Raising a lower bound one three-body moment at a time: 5 electrons in 5 orbitals of the methyleneamidogen radical with its C–H4 bond stretched to 1.30 Å

The methyleneamidogen radical (CH₂N, SMILES C=[N]), with its C–H4 bond stretched from 1.10 to 1.30 Å. We keep 5 electrons in 5 localized ROHF/cc-pVDZ orbitals of the doublet, and freeze the other 10. Filled in the mean field: 1 = sp(N), 2 = σ(C–H4). Half filled: 3 = p(N). Empty: 4 = σ*(C–H4), 5 = outer sp(N). Outer orbitals lie beyond the valence shells.

Let a_p and b_p remove an up and a down electron from orbital p, and E_pq = a_p†a_q + b_p†b_q. Then H = Σ h_pq E_pq + ½ Σ (pq|rs) (E_pq E_rs − δ_qr E_ps) is defined by these rounded integrals, with h_pq = h_qp and (pq|rs) = (qp|rs) = (rs|pq). Any others are set to zero. That can drop small repulsion integrals. With that and the rounding, this H is only a model of the active space. Energies are in millihartree.
h11 = −2495, h22 = −2083, h33 = −2172, h44 = −1423, h55 = −1055, h12 = 25, h13 = −19, h14 = −11, h15 = 352, h23 = −153, h24 = −133, h25 = 21, h34 = 105, h35 = −5, h45 = 19
(11|11) = 767, (11|22) = 260, (11|33) = 593, (11|44) = 277, (11|55) = 620, (22|22) = 611, (22|33) = 324, (22|44) = 576, (22|55) = 238, (33|33) = 609, (33|44) = 335, (33|55) = 493, (44|44) = 588, (44|55) = 249, (55|55) = 547
(13|13) = 82, (14|14) = 10, (15|15) = 128, (23|23) = 36, (24|24) = 145, (34|34) = 39, (35|35) = 28, (45|45) = 5
(11|14) = 21, (11|15) = −177, (11|23) = 76, (11|24) = 28, (11|34) = −96, (11|45) = −15, (22|13) = 7, (22|14) = −13, (22|15) = −25, (22|23) = −57, (22|24) = 28, (22|25) = −13, (22|34) = 46, (22|35) = 5, (22|45) = 13, (33|14) = 10, (33|15) = −140, (33|23) = 71, (33|24) = 29, (33|34) = −79, (33|45) = −9, (44|14) = −10, (44|15) = −32, (44|23) = −49, (44|24) = 20, (44|25) = −12, (44|34) = 46, (44|35) = 5, (44|45) = 13, (55|14) = 15, (55|15) = −113, (55|23) = 59, (55|24) = 23, (55|34) = −74, (55|45) = −11
(12|13) = 12, (12|24) = −6, (13|14) = −24, (13|25) = −5, (13|35) = −29, (13|45) = 10, (14|15) = −8, (14|23) = 5, (14|34) = −5, (14|35) = 9, (15|23) = −24, (15|34) = 34, (15|45) = 7, (23|24) = 29, (23|34) = −32, (23|45) = −6, (24|25) = 5, (24|34) = −32, (24|45) = −5, (34|45) = 6, (35|45) = −8

E₀ is the lowest energy of this finite-basis H for N↑ = 3 up and N↓ = 2 down electrons. Write u_p = a_p†a_p and d_p = b_p†b_p for the occupations. ⟨H⟩ is linear in the moments, the expectation values of normal-ordered products, which make up the reduced density matrices (RDMs). As H is real, we can take the state to be real, so that a product and its adjoint have the same moment. Minimizing ⟨H⟩ over all values of the moments that meet a chosen set of necessary conditions is a semidefinite program, and gives a lower bound (the variational 2-RDM method, or bootstrap).

The N-representability conditions that we impose are:
- Sum rules: ⟨(N↑ − 3)X⟩ = ⟨(N↓ − 2)X⟩ = 0, where X is 1, a_p†a_q or b_p†b_q.
- Products of occupations have the moments of some probability distribution over determinants. Any other moment has the box bounds ±0.5.
- The square O†O has ⟨O†O⟩ ≥ 0 for every real combination O of the operators in a chosen basis, so that their moment matrix ⟨A†B⟩ is positive semidefinite. It has a block for each way of changing N↑ and N↓: a†a (with b†b and 1), a†b, b†a, aa, ba, bb, a†a†, a†b†, b†b†, a, b, a† and b†. Complete blocks give the P (pair), Q (hole pair) and G (particle–hole) conditions.

This H is small enough to diagonalize, so we do that first. To make a trial state, we take the main kets of the exact lowest state, and optimize and round their amplitudes. This trial state, which we don't normalize, gives an upper bound. In its kets, pq creates the singlet pair a_p†b_q† + a_q†b_p†, pp creates a_p†b_p†, and a lone p creates a_p†.
ψ = 200|11 22 3⟩ − 22|11 44 3⟩ − 12|11 34 2⟩ − 11|22 55 3⟩ + 6|11 33 4⟩ − 6|11 44 2⟩ − 5|11 24 3⟩ − 5|22 35 1⟩ + 4|11 22 4⟩ − 4|11 33 2⟩ − 4|22 33 1⟩ − 4|22 33 4⟩ − 3|15 22 4⟩ − 2|15 22 3⟩ − 2|15 33 2⟩ − |11 25 3⟩ − |14 22 5⟩ + |44 55 3⟩
Its energy is U ≈ −7224.336, and its correlation energy, counted from its first ket, is 30. The orbitals hold 1.99, 1.97, 1.00, 0.03 and 0.01 electrons. By the gap we mean U minus the lower bound, and by a gain or loss a rise or fall of the lower bound.

Let T be a product that moves one or two electrons, and let Π project on a pattern of occupations of some spin orbitals that T leaves alone, its spectators. The Cauchy–Schwarz inequality gives |⟨ΠT⟩| ≤ √(⟨ΠT†T⟩⟨ΠTT†⟩), which is the condition from a 2×2 moment matrix. For T = a1†a2, say, T†T = u2(1 − u1) and TT† = u1(1 − u2). So the right side has the probabilities of the determinants that ΠT acts on and leads to, and our distribution gives both. With one spectator for a T that moves two electrons, or two for a T that moves one, the left sides for all the patterns share a single new three-body moment z: the average of T times the spectators' occupations. Each confines z to an interval, and if the intervals don't meet, the minimizer is ruled out.

We start with these operators in the basis:
Complete blocks: aa, ba, bb, a†a†, a†b†, b†b†
The bound is then −7242.67.

At each step we add one three-body moment with its inequalities. A candidate's conflict is the highest lower end of its intervals minus the lowest upper end, which is never positive in a true state. We work it out for every new moment whose patterns can all occur. Where it is positive, we shortlist the moments with the largest conflicts, the best by a cheap score that uses ψ, and a few at random. We try each candidate by solving again, and keep the best. Those that we show or work through are picked afterwards: the winner, and a random sample of the others. Choices are made before rounding, and ties or very near ties are broken arbitrarily. Gains, losses and computed bounds follow from the rounded gaps, so a very small gain or loss shows as zero. Moments, matrix entries, weights and other diagnostics are each rounded from unrounded values, so they can disagree in the last digits, or show as zero when small. Numbers are computed in floating point unless they are called proved. Proved bounds are rounded outwards, and the windows between them come from the printed numbers, as do percentages. By the minimizer we mean the optimal moments, taken near their analytic centre if they aren't unique.

Step 1. The gap is 18.33. We try 17 candidates, and show 9.
The off-diagonal moments that lower the minimizer's energy most, relative to ψ, are ⟨b2†b3⟩ = 0.08 (0.02 in ψ; coefficient −306 in ⟨H⟩, counting every term with this moment), ⟨a1†b1†b5a5⟩ = −0.10 (−0.05 in ψ; coefficient 256 in ⟨H⟩), ⟨d1a3†a4⟩ = 0.07 (0.02 in ψ; coefficient −192 in ⟨H⟩) and ⟨u1a3†a4⟩ = 0.07 (0.02 in ψ; coefficient −144 in ⟨H⟩).
The minimizer's likeliest determinants have these probabilities (and in ψ): u1u2u3d1d2 0.96 (0.98), u1u3u4d1d4 0.010 (0.012), u2u4u5d3d5 0.0079 (0.0000), u1u2u3d1d3 0.0062 (0.0004), u1u2u4d1d3 0.0036 (0.0035), u1u2u4d1d2 0.0030 (0.0004), u2u4u5d3d4 0.0017 (0.0000).
(a) Take T = a1†b1†b5a5 and z = ⟨u4T⟩. The minimizer has ⟨T⟩ = −0.097 (−0.05 in ψ; coefficient 256 in ⟨H⟩).
For u4 = 1, |z| ≤ √(0.0091 × 0.019) = 0.013.
For u4 = 0, |⟨T⟩ − z| ≤ √(0.000065 × 0.97) = 0.008, so −0.105 ≤ z ≤ −0.089.
The conflict is 0.076, and adding z gains 4.43.
(b) Take T = b2†b3 and z = ⟨u2u3T⟩. The minimizer has ⟨T⟩ = 0.07506 (0.02 in ψ; coefficient −306 in ⟨H⟩), ⟨u2T⟩ = 0.07548 (0.02 in ψ; coefficient −114 in ⟨H⟩) and ⟨u3T⟩ = 0.06774 (0.02 in ψ; coefficient 142 in ⟨H⟩).
For u2 = 1 and u3 = 1, |z| ≤ √(0.006231 × 0.9603) = 0.07735.
For u2 = 1 and u3 = 0, |⟨u2T⟩ − z| ≤ √(0.01347 × 0.003340) = 0.00671, so 0.06877 ≤ z ≤ 0.08219.
For u2 = 0 and u3 = 1, |⟨u3T⟩ − z| ≤ √(0.0021 × 0) = 0.00000, so 0.06774 ≤ z ≤ 0.06774.
For u2 = 0 and u3 = 0, |⟨T⟩ − ⟨u2T⟩ − ⟨u3T⟩ + z| ≤ √(0.00034 × 0) = 0.00000, so 0.06816 ≤ z ≤ 0.06816.
The conflict is 0.00103, and adding z gains 0.00.
Other candidates:
T | spectators | conflict | gain
a2†a5 | u3, d1 | 0.0069 | 0.00
b1†b5 | u3, u5 | 0.029 | 1.06
b1†b5 | u4, u5 | 0.028 | 0.43
a1†b1†b5a5 | u3 | 0.060 | 3.55
a3†b1†b5a4 | u5 | 0.093 | 3.51
b1†b2†b5b3 | u4 | 0.076 | 1.36
b1†b2†b5b3 | u5 | 0.092 | 2.03
We keep T = a1†b1†b5a5 with spectator u4.

Step 2. The gap is 13.90. We try 20 candidates, and show 8.
(a) Take T = a1†b1†b5a5 and z = ⟨d3T⟩. The minimizer has ⟨T⟩ = −0.080 (−0.054 in ψ; coefficient 256 in ⟨H⟩).
For d3 = 1, |z| ≤ √(0.0069 × 0.011) = 0.009.
For d3 = 0, |⟨T⟩ − z| ≤ √(0.00073 × 0.98) = 0.027, so −0.107 ≤ z ≤ −0.053.
The conflict is 0.044, and adding z gains 1.70.
(b) Take T = b2†b3 and z = ⟨u1u4T⟩. The minimizer has ⟨T⟩ = 0.071 (0.02 in ψ; coefficient −306 in ⟨H⟩), ⟨u1T⟩ = 0.071 (0.02 in ψ; coefficient 152 in ⟨H⟩) and ⟨u4T⟩ = 0.007 (0.002 in ψ; coefficient −98 in ⟨H⟩).
For u1 = 1 and u4 = 1, |z| ≤ √(0.013 × 0.0025) = 0.006.
For u1 = 1 and u4 = 0, |⟨u1T⟩ − z| ≤ √(0.00070 × 0.96) = 0.026, so 0.045 ≤ z ≤ 0.097.
For u1 = 0 and u4 = 1, |⟨u4T⟩ − z| ≤ √(0.0036 × 0.00025) = 0.001, so 0.006 ≤ z ≤ 0.008.
For u1 = 0 and u4 = 0, |⟨T⟩ − ⟨u1T⟩ − ⟨u4T⟩ + z| ≤ √(0.0050 × 0.00045) = 0.002, so 0.005 ≤ z ≤ 0.009.
The conflict is 0.039, and adding z gains 0.58.
Other candidates:
T | spectators | conflict | gain
a1†a4 | d1, d3 | 0.0023 | 0.11
a1†a3†a5a4 | d1 | 0.054 | 1.15
b1†b5 | u1, u4 | 0.035 | 0.43
b1†b5 | u3, u5 | 0.036 | 0.34
a1†b2†b3a5 | d1 | 0.080 | 1.69
b1†b2†b5b3 | u1 | 0.054 | 1.08
We keep T = a1†b1†b5a5 with spectator d3.

Step 3. The gap is 12.20. We try 18 candidates, and show 7.
(a) Take T = b1†b5 and z = ⟨u3u5T⟩. The minimizer has ⟨T⟩ = 0.036 (0.015 in ψ; coefficient 704 in ⟨H⟩), ⟨u3T⟩ = 0.043 (0.015 in ψ; coefficient −280 in ⟨H⟩) and ⟨u5T⟩ = 0.001 (0.0005 in ψ; coefficient −226 in ⟨H⟩).
For u3 = 1 and u5 = 1, |z| ≤ √(0.0037 × 0.00013) = 0.001.
For u3 = 1 and u5 = 0, |⟨u3T⟩ − z| ≤ √(0 × 0.98) = 0.000, so 0.043 ≤ z ≤ 0.043.
For u3 = 0 and u5 = 1, |⟨u5T⟩ − z| ≤ √(0.0030 × 0.00027) = 0.001, so 0.000 ≤ z ≤ 0.002.
For u3 = 0 and u5 = 0, |⟨T⟩ − ⟨u3T⟩ − ⟨u5T⟩ + z| ≤ √(0.0012 × 0.011) = 0.004, so 0.004 ≤ z ≤ 0.012.
The conflict is 0.042, and adding z gains 0.51.
(b) Take T = b1†b4†b5b2 and z = ⟨u5T⟩. The minimizer has ⟨T⟩ = −0.0053 (0.000 in ψ; coefficient 0 in ⟨H⟩).
For u5 = 1, |z| ≤ √(0.0028 × 0) = 0.0000.
For u5 = 0, |⟨T⟩ − z| ≤ √(0 × 0.011) = 0.0000, so −0.0053 ≤ z ≤ −0.0053.
The conflict is 0.0053, and adding z gains 0.13.
Other candidates:
T | spectators | conflict | gain
a1†a5 | d2, d5 | 0.025 | 0.05
a1†a3†a5a4 | d1 | 0.050 | 1.09
b1†b5 | u5, d3 | 0.031 | 0.29
b2†b4 | u4, d1 | 0.039 | 0.17
a1†b2†b3a2 | d4 | 0.0012 | 0.01
We keep T = a1†a3†a5a4 with spectator d1.

Step 4. The gap is 11.11. We try 16 candidates, and show 10.
The minimizer's likeliest determinants have these probabilities (and in ψ): u1u2u3d1d2 0.96 (0.98), u1u3u4d1d4 0.010 (0.012), u1u2u4d1d3 0.0067 (0.0035), u1u2u3d1d3 0.0032 (0.0004), u1u3u4d1d3 0.0024 (0.0009), u2u3u5d2d5 0.0023 (0.0029), u1u2u4d1d2 0.0021 (0.0004).
(a) Take T = b1†b5 and z = ⟨u1d3T⟩. The minimizer has ⟨T⟩ = 0.042 (0.015 in ψ; coefficient 704 in ⟨H⟩), ⟨u1T⟩ = 0.040 (0.015 in ψ; coefficient −354 in ⟨H⟩) and ⟨d3T⟩ = 0.005 (0.000 in ψ; coefficient −222 in ⟨H⟩).
For u1 = 1 and d3 = 1, |z| ≤ √(0.0016 × 0.012) = 0.004.
For u1 = 1 and d3 = 0, |⟨u1T⟩ − z| ≤ √(0 × 0.97) = 0.000, so 0.040 ≤ z ≤ 0.040.
For u1 = 0 and d3 = 1, |⟨d3T⟩ − z| ≤ √(0.0020 × 0.0019) = 0.002, so 0.003 ≤ z ≤ 0.007.
For u1 = 0 and d3 = 0, |⟨T⟩ − ⟨u1T⟩ − ⟨d3T⟩ + z| ≤ √(0.0040 × 0) = 0.000, so 0.003 ≤ z ≤ 0.003.
The conflict is 0.037, and adding z gains 0.33.
(b) Take T = b1†b5 and z = ⟨u4u5T⟩. The minimizer has ⟨T⟩ = 0.042 (0.015 in ψ; coefficient 704 in ⟨H⟩), ⟨u4T⟩ = −0.004 (0.000 in ψ; coefficient −64 in ⟨H⟩) and ⟨u5T⟩ = 0.003 (0.0005 in ψ; coefficient −226 in ⟨H⟩).
For u4 = 1 and u5 = 1, |z| ≤ √(0.0022 × 0.0019) = 0.002.
For u4 = 1 and u5 = 0, |⟨u4T⟩ − z| ≤ √(0.0016 × 0.021) = 0.006, so −0.010 ≤ z ≤ 0.002.
For u4 = 0 and u5 = 1, |⟨u5T⟩ − z| ≤ √(0.0038 × 0) = 0.000, so 0.003 ≤ z ≤ 0.003.
For u4 = 0 and u5 = 0, |⟨T⟩ − ⟨u4T⟩ − ⟨u5T⟩ + z| ≤ √(0 × 0.96) = 0.000, so −0.043 ≤ z ≤ −0.043.
The conflict is 0.046, and adding z gains 0.61.
Other candidates:
T | spectators | conflict | gain
a1†a5 | d1, d2 | 0.032 | 0.20
a1†a5 | d2, d5 | 0.034 | 0.13
a1†a5 | d3, d5 | 0.033 | 0.30
b1†b5 | u1, u4 | 0.046 | 0.60
b1†b5 | u3, u5 | 0.048 | 0.56
b1†b5 | u5, d2 | 0.040 | 0.35
b2†b4 | u2, u3 | 0.040 | 0.22
a2†b3†b2a4 | u5 | 0.0016 | 0.02
We keep T = b1†b5 with spectators u4 and u5.

Step 5. The gap is 10.50. We try 17 candidates, and show 7.
(a) Take T = a2†a4 and z = ⟨d3d4T⟩. The minimizer has ⟨T⟩ = −0.031 (−0.0287 in ψ; coefficient −266 in ⟨H⟩), ⟨d3T⟩ = 0.001 (−0.0006 in ψ; coefficient 58 in ⟨H⟩) and ⟨d4T⟩ = −0.005 (−0.0038 in ψ; coefficient 40 in ⟨H⟩).
For d3 = 1 and d4 = 1, |z| ≤ √(0.0013 × 0.000020) = 0.000.
For d3 = 1 and d4 = 0, |⟨d3T⟩ − z| ≤ √(0.0025 × 0.0046) = 0.003, so −0.002 ≤ z ≤ 0.004.
For d3 = 0 and d4 = 1, |⟨d4T⟩ − z| ≤ √(0.010 × 0) = 0.000, so −0.005 ≤ z ≤ −0.005.
For d3 = 0 and d4 = 0, |⟨T⟩ − ⟨d3T⟩ − ⟨d4T⟩ + z| ≤ √(0 × 0.96) = 0.000, so 0.027 ≤ z ≤ 0.027.
The conflict is 0.032, and adding z gains 0.21.
(b) Take T = b1†b5 and z = ⟨u1d2T⟩. The minimizer has ⟨T⟩ = 0.022 (0.015 in ψ; coefficient 704 in ⟨H⟩), ⟨u1T⟩ = 0.022 (0.015 in ψ; coefficient −354 in ⟨H⟩) and ⟨d2T⟩ = 0.022 (0.015 in ψ; coefficient −50 in ⟨H⟩).
For u1 = 1 and d2 = 1, |z| ≤ √(0 × 0.96) = 0.000.
For u1 = 1 and d2 = 0, |⟨u1T⟩ − z| ≤ √(0.0011 × 0.023) = 0.005, so 0.017 ≤ z ≤ 0.027.
For u1 = 0 and d2 = 1, |⟨d2T⟩ − z| ≤ √(0.0021 × 0) = 0.000, so 0.022 ≤ z ≤ 0.022.
For u1 = 0 and d2 = 0, |⟨T⟩ − ⟨u1T⟩ − ⟨d2T⟩ + z| ≤ √(0.0039 × 0.0018) = 0.003, so 0.019 ≤ z ≤ 0.025.
The conflict is 0.022, and adding z gains 0.10.
Other candidates:
T | spectators | conflict | gain
a1†a5 | d1, d2 | 0.023 | 0.09
b2†b4 | u4, u5 | 0.034 | 0.11
b2†b4 | u4, d3 | 0.035 | 0.11
a1†b2†b1a2 | d4 | 0.0018 | 0.02
b1†b2†b4b3 | u4 | 0.034 | 0.10
We keep T = a2†a4 with spectators d3 and d4.

Step 6. The gap is 10.29. We try 21 candidates, and show 8.
(a) Take T = a2†b2†b4a4 and z = ⟨d3T⟩. The minimizer has ⟨T⟩ = −0.1149 (−0.108 in ψ; coefficient 290 in ⟨H⟩).
For d3 = 1, |z| ≤ √(0.0027 × 0.0000032) = 0.0001.
For d3 = 0, |⟨T⟩ − z| ≤ √(0.009513 × 0.964) = 0.0958, so −0.2107 ≤ z ≤ −0.0191.
The conflict is 0.0190, and adding z gains 0.81.
(b) Take T = b1†b2†b4b3 and z = ⟨u4T⟩. The minimizer has ⟨T⟩ = 0.056 (0.00 in ψ; coefficient −10 in ⟨H⟩).
For u4 = 1, |z| ≤ √(0.0036 × 0.0022) = 0.003.
For u4 = 0, |⟨T⟩ − z| ≤ √(0.00024 × 0.96) = 0.015, so 0.041 ≤ z ≤ 0.071.
The conflict is 0.038, and adding z gains 0.12.
Other candidates:
T | spectators | conflict | gain
a1†a5 | d1, d2 | 0.024 | 0.10
a1†a5 | d1, d3 | 0.026 | 0.27
a1†a5 | d2, d5 | 0.025 | 0.08
b1†b5 | u1, d3 | 0.018 | 0.08
b1†b5 | u5, d2 | 0.023 | 0.10
a2†b3†b4a3 | u1 | 0.00051 | 0.00
We keep T = a2†b2†b4a4 with spectator d3.

Step 7. The gap is 9.48. We try 18 candidates, and show 9.
The minimizer's likeliest determinants have these probabilities (and in ψ): u1u2u3d1d2 0.96 (0.98), u1u3u4d1d4 0.013 (0.012), u1u2u4d1d3 0.010 (0.0035), u1u2u3d2d3 0.0019 (0.0004), u2u4u5d1d3 0.0017 (0.0000), u1u2u4d1d2 0.0017 (0.0004), u1u2u3d1d3 0.0017 (0.0004).
(a) Take T = a1†a5 and z = ⟨d1d3T⟩. The minimizer has ⟨T⟩ = −0.021 (−0.011 in ψ; coefficient 704 in ⟨H⟩), ⟨d1T⟩ = −0.019 (−0.010 in ψ; coefficient −354 in ⟨H⟩) and ⟨d3T⟩ = 0.006 (0.000 in ψ; coefficient −280 in ⟨H⟩).
For d1 = 1 and d3 = 1, |z| ≤ √(0.0017 × 0.012) = 0.005.
For d1 = 1 and d3 = 0, |⟨d1T⟩ − z| ≤ √(0 × 0.97) = 0.000, so −0.019 ≤ z ≤ −0.019.
For d1 = 0 and d3 = 1, |⟨d3T⟩ − z| ≤ √(0.0023 × 0.0044) = 0.003, so 0.003 ≤ z ≤ 0.009.
For d1 = 0 and d3 = 0, |⟨T⟩ − ⟨d1T⟩ − ⟨d3T⟩ + z| ≤ √(0.0037 × 0) = 0.000, so 0.008 ≤ z ≤ 0.008.
The conflict is 0.027, and adding z gains 0.25.
(b) Take T = a3†b1†b5a4 and z = ⟨u1T⟩. The minimizer has ⟨T⟩ = −0.053 (−0.01 in ψ; coefficient 68 in ⟨H⟩).
For u1 = 1, |z| ≤ √(0.00048 × 0.96) = 0.021.
For u1 = 0, |⟨T⟩ − z| ≤ √(0.0025 × 0) = 0.000, so −0.053 ≤ z ≤ −0.053.
The conflict is 0.032, and adding z gains 0.48.
Other candidates:
T | spectators | conflict | gain
a1†a5 | u2, d4 | 0.0023 | 0.01
b1†b5 | u1, d2 | 0.022 | 0.11
b1†b5 | u5, d3 | 0.018 | 0.07
a1†b1†b3a4 | d2 | 0.031 | 0.16
a3†b1†b5a4 | u5 | 0.031 | 0.48
b2†b4 | u4, u5 | 0.034 | 0.06
a2†b3†b5a4 | u5 | 0.00063 | 0.00
We keep T = a3†b1†b5a4 with spectator u1.

Step 8. The gap is 9.00. We try 18 candidates, and show 10.
(a) Take T = a1†a5 and z = ⟨d3d5T⟩. The minimizer has ⟨T⟩ = −0.023 (−0.011 in ψ; coefficient 704 in ⟨H⟩), ⟨d3T⟩ = 0.005 (0.000 in ψ; coefficient −280 in ⟨H⟩) and ⟨d5T⟩ = −0.001 (−0.00080 in ψ; coefficient −226 in ⟨H⟩).
For d3 = 1 and d5 = 1, |z| ≤ √(0.00080 × 0.0029) = 0.002.
For d3 = 1 and d5 = 0, |⟨d3T⟩ − z| ≤ √(0.0029 × 0.012) = 0.006, so −0.001 ≤ z ≤ 0.011.
For d3 = 0 and d5 = 1, |⟨d5T⟩ − z| ≤ √(0.0037 × 0.000074) = 0.001, so −0.002 ≤ z ≤ 0.000.
For d3 = 0 and d5 = 0, |⟨T⟩ − ⟨d3T⟩ − ⟨d5T⟩ + z| ≤ √(0 × 0.98) = 0.000, so 0.027 ≤ z ≤ 0.027.
The conflict is 0.027, and adding z gains 0.15.
(b) Take T = a3†b1†b4a4 and z = ⟨u1T⟩. The minimizer has ⟨T⟩ = 0.01046 (0.000 in ψ; coefficient −10 in ⟨H⟩).
For u1 = 1, |z| ≤ √(0.00009469 × 0.964) = 0.00955.
For u1 = 0, |⟨T⟩ − z| ≤ √(0.0011 × 0.0000060) = 0.00008, so 0.01038 ≤ z ≤ 0.01054.
The conflict is 0.00083, and adding z gains 0.00.
Other candidates:
T | spectators | conflict | gain
a1†a5 | u4, d5 | 0.015 | 0.02
a1†a5 | d1, d2 | 0.025 | 0.12
b1†b5 | u5, d2 | 0.023 | 0.12
b1†b5 | u5, d3 | 0.019 | 0.08
a3†b1†b5a4 | d2 | 0.029 | 0.13
b2†b4 | u2, u5 | 0.027 | 0.06
a1†b2†b3a5 | u4 | 0.028 | 0.23
a2†b4†b2a4 | d5 | 0.00035 | 0.01
We keep T = a1†b2†b3a5 with spectator u4.

Step 9. The gap is 8.77. We try 19 candidates, and show 9.
(a) Take T = a1†a5 and z = ⟨d3d5T⟩. The minimizer has ⟨T⟩ = −0.021 (−0.011 in ψ; coefficient 704 in ⟨H⟩), ⟨d3T⟩ = 0.005 (0.000 in ψ; coefficient −280 in ⟨H⟩) and ⟨d5T⟩ = 0.000 (−0.0008 in ψ; coefficient −226 in ⟨H⟩).
For d3 = 1 and d5 = 1, |z| ≤ √(0.0013 × 0.0027) = 0.002.
For d3 = 1 and d5 = 0, |⟨d3T⟩ − z| ≤ √(0.0022 × 0.013) = 0.005, so 0.000 ≤ z ≤ 0.010.
For d3 = 0 and d5 = 1, |⟨d5T⟩ − z| ≤ √(0.0038 × 0.000072) = 0.001, so −0.001 ≤ z ≤ 0.001.
For d3 = 0 and d5 = 0, |⟨T⟩ − ⟨d3T⟩ − ⟨d5T⟩ + z| ≤ √(0 × 0.98) = 0.000, so 0.026 ≤ z ≤ 0.026.
The conflict is 0.025, and adding z gains 0.11.
(b) Take T = a3†b1†b3a5 and z = ⟨u4T⟩. The minimizer has ⟨T⟩ = 0.034 (0.024 in ψ; coefficient −58 in ⟨H⟩).
For u4 = 1, |z| ≤ √(0.000057 × 0.013) = 0.001.
For u4 = 0, |⟨T⟩ − z| ≤ √(0 × 0.96) = 0.000, so 0.034 ≤ z ≤ 0.034.
The conflict is 0.033, and adding z gains 0.21.
Other candidates:
T | spectators | conflict | gain
a1†a5 | d1, d2 | 0.024 | 0.10
a1†a5 | d1, d3 | 0.026 | 0.18
a1†a5 | d2, d5 | 0.025 | 0.05
b1†b5 | u1, d2 | 0.022 | 0.10
b1†b5 | u1, d3 | 0.018 | 0.07
a3†b1†b3a5 | d2 | 0.033 | 0.20
a1†b5†b3a2 | u5 | 0.00037 | 0.00
We keep T = a3†b1†b3a5 with spectator u4.

Step 10. The gap is 8.56. We try 17 candidates, and show 8.
The minimizer's likeliest determinants have these probabilities (and in ψ): u1u2u3d1d2 0.96 (0.98), u1u3u4d1d4 0.012 (0.012), u1u2u4d1d3 0.010 (0.0035), u1u2u4d3d5 0.0021 (0.0000), u2u3u5d2d5 0.0014 (0.0029), u1u2u4d1d2 0.0013 (0.0004), u2u3u5d3d5 0.0012 (0.0000).
(a) Take T = b1†b5 and z = ⟨u1d2T⟩. The minimizer has ⟨T⟩ = 0.023 (0.015 in ψ; coefficient 704 in ⟨H⟩), ⟨u1T⟩ = 0.022 (0.015 in ψ; coefficient −354 in ⟨H⟩) and ⟨d2T⟩ = 0.022 (0.015 in ψ; coefficient −50 in ⟨H⟩).
For u1 = 1 and d2 = 1, |z| ≤ √(0 × 0.96) = 0.000.
For u1 = 1 and d2 = 0, |⟨u1T⟩ − z| ≤ √(0.0026 × 0.024) = 0.008, so 0.014 ≤ z ≤ 0.030.
For u1 = 0 and d2 = 1, |⟨d2T⟩ − z| ≤ √(0.0018 × 0) = 0.000, so 0.022 ≤ z ≤ 0.022.
For u1 = 0 and d2 = 0, |⟨T⟩ − ⟨u1T⟩ − ⟨d2T⟩ + z| ≤ √(0.0032 × 0.0012) = 0.002, so 0.019 ≤ z ≤ 0.023.
The conflict is 0.022, and adding z gains 0.10.
(b) Take T = a1†b1†b3a4 and z = ⟨d2T⟩. The minimizer has ⟨T⟩ = 0.029 (0.020 in ψ; coefficient −48 in ⟨H⟩).
For d2 = 1, |z| ≤ √(0 × 0.96) = 0.000.
For d2 = 0, |⟨T⟩ − z| ≤ √(0.000073 × 0) = 0.000, so 0.029 ≤ z ≤ 0.029.
The conflict is 0.029, and adding z gains 0.16.
Other candidates:
T | spectators | conflict | gain
a1†a5 | d1, d2 | 0.024 | 0.07
a1†a5 | d2, d5 | 0.026 | 0.08
a1†a5 | d3, d5 | 0.026 | 0.09
a1†b1†b3a4 | d4 | 0.029 | 0.16
b2†b3 | u4, d1 | 0.028 | 0.34
b2†b4 | u4, u5 | 0.032 | 0.04
We keep T = b2†b3 with spectators u4 and d1.

Step 11. The gap is 8.22. We try 17 candidates, and show 9.
(a) Take T = a1†a5 and z = ⟨d3d5T⟩. The minimizer has ⟨T⟩ = −0.019 (−0.011 in ψ; coefficient 704 in ⟨H⟩), ⟨d3T⟩ = 0.006 (0.000 in ψ; coefficient −280 in ⟨H⟩) and ⟨d5T⟩ = 0.000 (−0.0008 in ψ; coefficient −226 in ⟨H⟩).
For d3 = 1 and d5 = 1, |z| ≤ √(0.00090 × 0.0025) = 0.002.
For d3 = 1 and d5 = 0, |⟨d3T⟩ − z| ≤ √(0.0020 × 0.014) = 0.005, so 0.001 ≤ z ≤ 0.011.
For d3 = 0 and d5 = 1, |⟨d5T⟩ − z| ≤ √(0.0038 × 0.00010) = 0.001, so −0.001 ≤ z ≤ 0.001.
For d3 = 0 and d5 = 0, |⟨T⟩ − ⟨d3T⟩ − ⟨d5T⟩ + z| ≤ √(0 × 0.98) = 0.000, so 0.025 ≤ z ≤ 0.025.
The conflict is 0.024, and adding z gains 0.08.
(b) Take T = a3†b1†b5a4 and z = ⟨d2T⟩. The minimizer has ⟨T⟩ = −0.046 (−0.015 in ψ; coefficient 68 in ⟨H⟩).
For d2 = 1, |z| ≤ √(0.000050 × 0.96) = 0.007.
For d2 = 0, |⟨T⟩ − z| ≤ √(0.0030 × 0.0025) = 0.003, so −0.049 ≤ z ≤ −0.043.
The conflict is 0.036, and adding z gains 0.19.
Other candidates:
T | spectators | conflict | gain
a1†a5 | d1, d3 | 0.023 | 0.15
a1†a5 | d2, d5 | 0.025 | 0.06
b1†b5 | u5, d3 | 0.014 | 0.01
b2†b4 | u2, d1 | 0.037 | 0.08
b2†b4 | u4, u5 | 0.034 | 0.09
b2†b4 | u4, d1 | 0.035 | 0.10
a1†b2†b3a2 | u5 | 0.0021 | 0.01
We keep T = a3†b1†b5a4 with spectator d2.

With 11 three-body moments, the bound is −7232.37 and the gap is 8.03. We stop here to keep the program small. This is what each of the earlier moments is now worth:
T | spectators | gain when added | loss if removed now
a1†b1†b5a5 | u4 | 4.43 | 0.57
a1†b1†b5a5 | d3 | 1.70 | 1.26
a1†a3†a5a4 | d1 | 1.09 | 0.92
b1†b5 | u4, u5 | 0.61 | 0.85
a2†a4 | d3, d4 | 0.21 | 0.20
a2†b2†b4a4 | d3 | 0.81 | 0.54
a3†b1†b5a4 | u1 | 0.48 | 0.54
a1†b2†b3a5 | u4 | 0.23 | 0.42
a3†b1†b3a5 | u4 | 0.21 | 0.26
b2†b3 | u4, d1 | 0.34 | 0.45
For comparison, complete P, Q and G conditions with our distribution over determinants but none of these inequalities would leave a gap of 1.670. Adding the T1 and T2 conditions as well, ⟨O†O + OO†⟩ ≥ 0 for every cubic O, would leave 0.514.

The sum-of-squares certificate for the conditions that we chose, rounded to rational numbers and verified in exact arithmetic, proves E₀ ≥ −7232.37.

With the trial state, we have proved −7232.37 ≤ E₀ ≤ −7224.33, a window of 8.04, or 27% of ψ's correlation energy. Our earlier diagonalization gave E₀ ≈ −7224.85, so the lower bound is off by 7.52 and the upper by 0.52.